Cutting a C₂₃H₁₇ radical with four hexagons into fragments: lower bounds in the Hubbard model

The molecule is C₂₃H₁₇, with the SMILES [CH](c1ccccc1)c1cc(-c2ccccc2)cc2ccccc12. Its 23 carbons, numbered in that order, have one π orbital each, and the 26 bonds are 1–2–…–7, 8–9–…–16, 17–18–…–23, 1–8, 2–7, 8–23, 10–17, 11–16 and 18–23. The Hamiltonian is H = −t Σ hᵢⱼ + U Σ nᵢ↑nᵢ↓, where hᵢⱼ = Σσ (c†ᵢσ cⱼσ + h.c.) hops along a bond. Here t = 1 and U = 12, so energies are in units of t.

We bound E₀, the lowest energy of this finite lattice model with 23 π electrons, using interacting pieces of at most six atoms.

Bounds are rounded outwards (lower ones down, upper ones up). Gaps and percentages come from the printed numbers.

From above, the best determinant found gives −4.293 and a matrix-product state of bond dimension 300 gives E₀ ≤ −5.665, with a hopping energy of −11.1. For a lower bound, put xᵢ = nᵢ − 1 and qᵢ = xᵢ²/2. Since Σxᵢ = 0, the on-site terms equal 12Σqᵢ. If H is cut into pieces, E₀ is at least the sum of their lowest eigenvalues, each taken over all electron numbers N and spins S (Anderson's bound).

Start with the stars (an atom and its neighbours). Each term is shared equally among those of the 23 pieces that contain it. Like pieces share a row.

piece | how many | N, S | energy ≥
−(1/2)(h₁₂ + h₂₃ + h₂₇) + 4(q₁ + q₃ + q₇) + 3q₂ | 1 | 4, 1 | −0.5257
−(1/2)(h₁₂ + h₁₈) + 4q₁ + 3(q₂ + q₈) | 3 | 3, 1/2 | −0.3998
−(1/2)(h₁₈ + h₈₉ + h₈,₂₃) + 4(q₁ + q₉) + 3(q₈ + q₂₃) | 4 | 4, 1 | −0.5516
−(1/2)(h₂₃ + h₃₄) + 3q₂ + 4(q₃ + q₄) | 6 | 3, 1/2 | −0.3773
−(1/2)(h₃₄ + h₄₅) + 4(q₃ + q₄ + q₅) | 8 | 3, 1/2 | −0.3539
−(1/2)(h₈,₂₃ + h₁₈,₂₃ + h₂₂,₂₃) + 3(q₈ + q₁₈ + q₂₃) + 4q₂₂ | 1 | 4, 1 | −0.5769

So E₀ ≥ −0.5257 − 3×0.3998 − 4×0.5516 − 6×0.3773 − 8×0.3539 − 0.5769 = −9.6034. The pieces' ground states disagree: ⟨h₂₂,₂₃⟩ is 0.61 in {8, 18, 22, 23} but 0.79 in {21, 22, 23} (the symmetry-averaged trial state has 0.42), and ⟨q₂₃⟩ is 0.027 in {21, 22, 23} but 0.071 in {8, 18, 22, 23} (the trial state has 0.024). Moving a little of a term to the piece where it contributes the higher energy raises the sum.

The next table tunes the shares, then adds a free-electron piece that spans the whole graph (its minimum is −Σ|one-electron levels|), and then lets overlapping pieces trade terms Sᵢ·Sⱼ, xᵢxⱼ and longer hops that cancel in the sum. A linking piece is a bond that those rings miss, with its neighbours if that makes at most six.

pieces | how many | atoms in each | equal | tuned | free piece | trades | gap/hopping energy | seconds
bonds | 26 | 2 | −17.57 | −17.41 | −17.27 | −17.27 | 105% | 3.1
stars | 23 | 3–4 | −9.61 | −7.07 | −7.07 | −6.95 | 12% | 12
connected triples | 35 | 3 | −10.46 | −8.21 | −8.21 | −8.19 | 23% | 16
hexagons with linking pieces | 7 | 5–6 | −7.52 | −6.51 | −6.51 | −6.39 | 6.5% | 37
connected sets of four | 53 | 4 | −9.92 | −6.71 | −6.71 | −6.45 | 7.1% | 110
bonds with all their neighbours | 26 | 4–6 | −8.94 | −6.39 | −6.39 | −6.20 | 4.8% | 62

For the bonds with all their neighbours, the three steps remove 78%, 0% and 6% of the equal shares' gap.

Here is a whole certificate on the hexagons with linking pieces, with the shares from the column “tuned” rounded. A piece's slack is its mean in the trial state less its bound.

piece | copies | N, S | energy ≥ | slack
−0.75h₁₂ − 0.2h₁₈ − 0.55(h₂₃ + h₂₇) + 5.65q₁ + 12.3q₂ + 0.75(q₃ + q₇) − 0.05q₈ | 1 | 5, 1/2 | −0.473 | 0.070
−0.25h₁₂ − 0.8h₁₈ − 0.6h₈₉ − 0.75h₈,₂₃ + 6.35q₁ − 0.05q₂ + 11.8q₈ + 0.8q₉ + 1.95q₂₃ | 1 | 5, 1/2 | −0.632 | 0.134
−0.45(h₂₃ + h₂₇) − (h₃₄ + h₄₅ + h₅₆ + h₆₇) − 0.25q₂ + 11.25(q₃ + q₇) + 12(q₄ + q₅ + q₆) | 1 | 5, 1/2 or 7, 1/2 | −1.164 | 0.031
−0.4(h₈₉ + h₁₈,₂₃) − 0.25h₈,₂₃ − 0.45h₉,₁₀ − 0.6h₁₀,₁₇ − h₁₇,₁₈ + 0.25q₈ + 9.75q₉ + 1.25q₁₀ + 12.05q₁₇ + 6.25q₁₈ + 3.7q₂₃ | 1 | 6, 0 | −0.865 | 0.245
−0.55h₉,₁₀ − h₁₀,₁₁ − 0.4h₁₀,₁₇ − 0.5(h₁₁,₁₂ + h₁₁,₁₆) + 1.45q₉ + 10.75q₁₀ + 12.3q₁₁ + 0.7(q₁₂ + q₁₆) − 0.05q₁₇ | 1 | 6, 0 | −0.672 | 0.118
−0.5(h₁₁,₁₂ + h₁₁,₁₆) − (h₁₂,₁₃ + h₁₃,₁₄ + h₁₄,₁₅ + h₁₅,₁₆) − 0.3q₁₁ + 11.3(q₁₂ + q₁₆) + 12(q₁₃ + q₁₄ + q₁₅) | 1 | 6, 0 | −1.208 | 0.021
−(h₁₈,₁₉ + h₁₉,₂₀ + h₂₀,₂₁ + h₂₁,₂₂ + h₂₂,₂₃) − 0.6h₁₈,₂₃ + 5.75q₁₈ + 12(q₁₉ + q₂₀ + q₂₁ + q₂₂) + 6.35q₂₃ | 1 | 6, 0 | −1.503 | 0.233

So E₀ ≥ −0.473 − 0.632 − 1.164 − 0.865 − 0.672 − 1.208 − 1.503 = −6.517. The slacks add up to 0.852, which is this certificate's gap, and 29% of that lies in the piece on {8, 9, 10, 17, 18, 23}. The best entry in the table of all the cuts gives −6.20 ≤ E₀ ≤ −5.665.